Quantum Max Cut on a graph with 7 vertices and 10 edges

On 7 qubits, hᵢⱼ = (1 − SWAPᵢⱼ)/2 projects on a singlet. Bound the top eigenvalue λ of Σ hᵢⱼ over the 10 edges 1–2, 1–5, 2–3, 3–4, 3–6, 3–7, 4–5, 4–7, 5–6, 6–7.

Bounds are rounded outwards (lower ones down, upper ones up). Percentages come from the printed bounds, and the share of λ that the matching achieves is rounded down.

Any state's score bounds λ from below. A maximum cut, {1,3,5,7} | {2,4,6}, misses 1–5, 3–7, and scores 8/2 as a product state. Singlets on the matching 2–3, 4–7, 5–6 leave 1/4 on the other edges, and score 3 + 7/4 = 4.75.

From above, a star of d edges has Σh ≤ (d+1)/2, so the positive parts of 2⟨h⟩ − 1 form a fractional matching. Its dual, yᵢ + yⱼ ≥ 1 with y = 1/2 on every vertex, gives λ ≤ (10 + 3.5)/2 = 6.75.

Squares of Hermitian operators are nonnegative, and expand by h² = h and {hᵢⱼ, hᵢₖ} = (hᵢⱼ + hᵢₖ − hⱼₖ)/2. Images are under (4 6).
  (3 − 2(h₁₂ + h₁₅))² = 9 − 6(h₁₂ + h₁₅) − 2h₂₅, weight 5
  (5 − 3h₁₂ − 4h₂₃)² = 25 − 15h₁₂ − 18h₂₃ − 6h₁₃, weight 5
  (5 − 3h₂₃ − 2(h₃₄ + h₃₆) − h₃₇)² = 25 − 13.5h₂₃ − 10(h₃₄ + h₃₆) − 5.5h₃₇ − 3(h₂₄ + h₂₆) − 1.5h₂₇ − 2h₄₆ − (h₄₇ + h₆₇), weight 1
  (8 − 4h₃₄ − 3h₄₅ − 5h₄₇)² = 64 − 32h₃₄ − 25.5h₄₅ − 37.5h₄₇ − 6h₃₅ − 10h₃₇ − 7.5h₅₇, weight 2, 2 images
  (5 − 3h₁₅ − 2(h₄₅ + h₅₆))² = 25 − 15h₁₅ − 11(h₄₅ + h₅₆) − 3(h₁₄ + h₁₆) − 2h₄₆, weight 5
  (3 − 2(h₃₄ + h₃₇ + h₄₇))² = 9 − 6(h₃₄ + h₃₇ + h₄₇), weight 5, 2 images
The weighted sum is ≥ 0, with constant 5×9 + 5×25 + 25 + 2×2×64 + 5×25 + 2×5×9 = 666. Dropping non-edges, each coefficient of −h should reach 106:
  1–2: 5×6 + 5×15 = 105, short by 1
  1–5: 5×6 + 5×15 = 105, short by 1
  2–3: 5×18 + 13.5 = 103.5, short by 2.5
  3–4, 3–6: 10 + 2×32 + 5×6 = 104, short by 2 each
  3–7: 5.5 + 2×2×10 + 2×5×6 = 105.5, short by 0.5
  4–5, 5–6: 2×25.5 + 5×11 = 106
  4–7, 6–7: 1 + 2×37.5 + 5×6 = 106
Since h ≤ 1, λ ≤ (666 + 9)/106 < 6.3680.

Diagonalization certifies 5.61151 ≤ λ ≤ 5.61152. Measured from the lower end, the stars are 20% off and these squares 13%. At level k of a hierarchy, a semidefinite program finds the best sum of squares of degree-k polynomials in Paulis or swaps:
  Pauli level 1 (16 moments): λ ≤ 7.8497, 40% off
  swap level 1 (81 moments): λ ≤ 5.8205, 3.7% off
  Pauli level 2 (81 moments): λ ≤ 5.7586, 2.6% off
  swap level 2 (141 moments, 0.7 s): λ ≤ 5.61152, <0.001% off

Uncertified ⟨h⟩ at swap level 1 (in brackets, the top eigenstate), for one edge of each symmetry class: 0.68 (0.87) on 1–2, 0.60 (0.29) on 1–5, 0.69 (0.55) on 2–3, 0.50 (0.47) on 3–4, 0.19 (0.08) on 3–7, 0.63 (0.71) on 4–5, 0.70 (0.73) on 4–7. The relaxation puts 7.699 on the 21 pairs within {1…7}, where a total spin ≥ 1/2 allows (7 − 1)(7 + 3)/8 = 7.5. That constraint alone gives 5.7626, closing 28% of the gap.

Total spin 7/2 scores 0. For each lower total spin S, the top eigenvalue, and its bound from swap level 1 with ⟨hS²⟩ = S(S+1)⟨h⟩ imposed:
  S = 5/2, irrep [6,1], dimension 7 − 1 = 6: 2.752; bound 2.753
  S = 3/2, irrep [5,2], dimension 21 − 7 = 14: 4.662; bound 4.708
  S = 1/2, irrep [4,3], dimension 35 − 21 = 14: 5.612; bound 5.714
Only S = 1/2 has a bound reaching λ.

By the printed squares alone, the matching achieves 4.75/6.3680 ≥ 74.5% of λ. With an integral matching the star formula would read (10 + 3)/2 = 6.5, and the squares prove that too.